Moment hierarchy for a compass-type model on the octahedral lattice, K = (1, 1)

Spins 1/2 with Pauli matrices σ = (X, Y, Z) sit on the infinite octahedral lattice (corner-sharing octahedra, as the anions of a cubic perovskite). Its 3D cell has three sites (A1, A2, B), and A2(−1,0,1) is A2 shifted by (−1,0,1) cells. Each cell's twelve bonds form two symmetry classes:
class 1, K₁ = 1: x-bonds A1–A2, A1–A2(−1,0,1); y-bonds A1–A2(−1,0,0), A1–A2(0,0,1) (making sheets)
class 2, K₂ = 1: x-bonds A1–B(0,1,0), A1–B(−1,1,0), A2–B, A2–B(0,0,−1); y-bonds A1–B, A1–B(−1,0,0), A2–B(0,1,0), A2–B(0,1,−1) (making a connected net)
H = Σ K σᵞᵢσᵞⱼ counts each bond once. Here γ is the bond's own axis. Bound the ground-state energy per site, e.

Bounds and proved ranges are rounded outwards (lower ends down, upper ends up). Gaps and percentages come from the printed numbers.

Let k₁, k₂ be the means of ⟨σᵞσᵞ⟩ over each class. Then e = (4/3)k₁ + (8/3)k₂. A symmetry that permutes the bonds' axes permutes X, Y and Z with them, by a rotation that includes time reversal if the permutation is odd. Squares give a first bound. Products are symmetrized, so that anticommuting strings cancel, and a string outside H is bounded by ±1.
Call A1 site 0 and A2, A2(−1,0,1), A2(−1,0,0), A2(0,0,1), B(0,1,0), B(−1,1,0), B, B(−1,0,0) sites 1 to 8, with T₁ = X₀X₁+X₀X₂+Y₀Y₃+Y₀Y₄ and T₂ = X₀X₅+X₀X₆+Y₀Y₇+Y₀Y₈. For V = 5.1 + 0.8 T₁ + T₂,
  0 ≤ V² = 26.01 + 8.16 T₁ + 10.2 T₂ + 0.64 T₁² + 1.6 T₁T₂ + T₂².
On average T₁ = 4k₁, T₂ = 4k₂, T₁² ≤ 8, T₁T₂ ≤ 8 and T₂² ≤ 8, so 32.64 k₁ + 40.8 k₂ ≥ −51.93.
Call B site 0 and A2, A1(0,−1,0), A2(0,0,1), A1(1,−1,0), A1, A1(1,0,0), A2(0,−1,0), A2(0,−1,1) sites 1 to 8, with T₁ = X₀X₁+X₀X₂+X₀X₃+X₀X₄+Y₀Y₅+Y₀Y₆+Y₀Y₇+Y₀Y₈. For V = 5.7 + T₁,
  0 ≤ V² = 32.49 + 11.4 T₁ + T₁².
On average T₁ = 8k₂ and T₁² ≤ 32, so 91.2 k₂ ≥ −64.49.
Multiplying by 0.04085 and 0.01096 and adding gives e ≥ −2.82816 + R, with the remainder R = −0.00002 k₁ + 0.00044 k₂ (rounded away from zero). Since k₁ ≤ 1 and k₂ ≥ −1, R ≥ −0.00046. So e ≥ −2.8287.

Any state bounds e from above. These repeat a unit along the given cell vectors, perhaps with commuting or disjoint gates on top, so that interval arithmetic can evaluate them on the infinite lattice.
optimized unit | repeated by | e ≤
six unentangled spins | (1,0,0) (0,2,0) (0,0,1) | −2 + 10⁻⁶
six spins with 24 commuting gates exp(−iθSᶻSᶻ), one a bond, in local axes | (1,0,0) (0,2,0) (0,0,1) | −2.1237
one 12-site cluster | (1,0,1) (1,0,−1) (0,2,1) | −2.0692
one 12-site cluster joined by three 4-site gates | (1,0,1) (1,0,−1) (0,2,1) | −2.1017

The matrix ⟨P†Q⟩ over any list of operators is positive semidefinite in every state. A ground state averaged over symmetries keeps its energy, so entries can be equated under translations and 8 point operations, and many vanish or coincide by spin symmetries and time reversal. Optimizing over the remaining entries, or moments, is a semidefinite program, whose dual certificate is verified in interval arithmetic. Lists are centred on A1 and B, with 1 included, and reach is the sum of an operator's sites' distances from the centre, in bonds. For example, with A1, A2, A2(−1,0,0), B(0,1,0) as sites 0 to 3, the matrix's real part includes
P \ Q | X₀ | X₁ | X₃ | iZ₀Y₂
X₀ | 1 | k₁ | k₂ | k₁
X₁ | k₁ | 1 | ⟨X₁X₃⟩ | 0
X₃ | k₂ | ⟨X₁X₃⟩ | 1 | 0
iZ₀Y₂ | k₁ | 0 | 0 | 1

rung | operators added (how many at each centre) | moments | e ≥ | relative gap to −2.1237 | uncertified k₁, k₂ | seconds
1 | X, Y, Z to reach 1 (27+27); H's own bond strings to reach 1 (8+8) | 35 | −2.8285 | 33% | −0.71, −0.71 | <0.1
2 | X, Y, Z to reach 3 (321+321); H's own bond strings to reach 3 (56+56) | 718 | −2.8285 | 33% | −0.71, −0.71 | 1
3 | other Pauli strings on bonds to reach 2 (128+128) | 1398 | −2.1984 | 3.5% | −0.55, −0.55 | 3
4 | X, Y, Z to reach 4 (699+699) | 1939 | −2.1896 | 3.1% | −0.55, −0.55 | 13

Starting from rung 3's −2.1984, each group of operators is either dropped or extended by one shell, and the extensions' gains were used to choose rung 4:
operators | e ≥ if dropped | next reach (how many) | moments | e ≥ if extended
X, Y, Z | −2.3477 | 4 (699+699) | 1939 | −2.1896
H's own bond strings | −2.1984 | 4 (96+96) | 1813 | −2.1984
other Pauli strings on bonds | −2.8285 | not run | – | –
Dropping other Pauli strings on bonds costs most, 0.6301 or 844% of that rung's gap. Of the extensions that were run, that of X, Y, Z gains most, 0.0088 or 12% of that rung's gap.

Rung 4 raises the −2.8287 worked out above to −2.1896, with a separate certificate that isn't printed. So −2.1896 ≤ e ≤ −2.1237, which is 0.1237 to 0.1896 below the unentangled state's −2. Diagonalizing 12 sites with periods (1,1,1) (1,1,−1) (1,−1,1) gives an uncertified −1.1599, which the upper bound rules out for the infinite lattice. Minimizing and maximizing a mean under rung 3 and e ≤ −2.1237 bounds it too.
symmetry-averaged mean | rung 4, uncertified | best trial state | proved range
k₁ | −0.547 | −0.532 | −0.591 to −0.455
k₂ | −0.548 | −0.531 | −0.569 to −0.500

At other values of K₂, rung 3 and a state with commuting gates, its repeating unit and angles chosen afresh for each row, give these bounds, beside the rung's uncertified means:
K₂ | e ≥ | e ≤ | relative gap | k₁ | k₂
0.25 | −1.1225 | −1.0772 | 4.2% | −0.59 | −0.51
0.5 | −1.4731 | −1.4213 | 3.6% | −0.57 | −0.54
0.75 | −1.8335 | −1.7710 | 3.5% | −0.56 | −0.54
1.25 | −2.5661 | −2.4782 | 3.5% | −0.54 | −0.55
1.5 | −2.9356 | −2.8340 | 3.6% | −0.54 | −0.56
2 | −3.6787 | −3.5479 | 3.7% | −0.52 | −0.56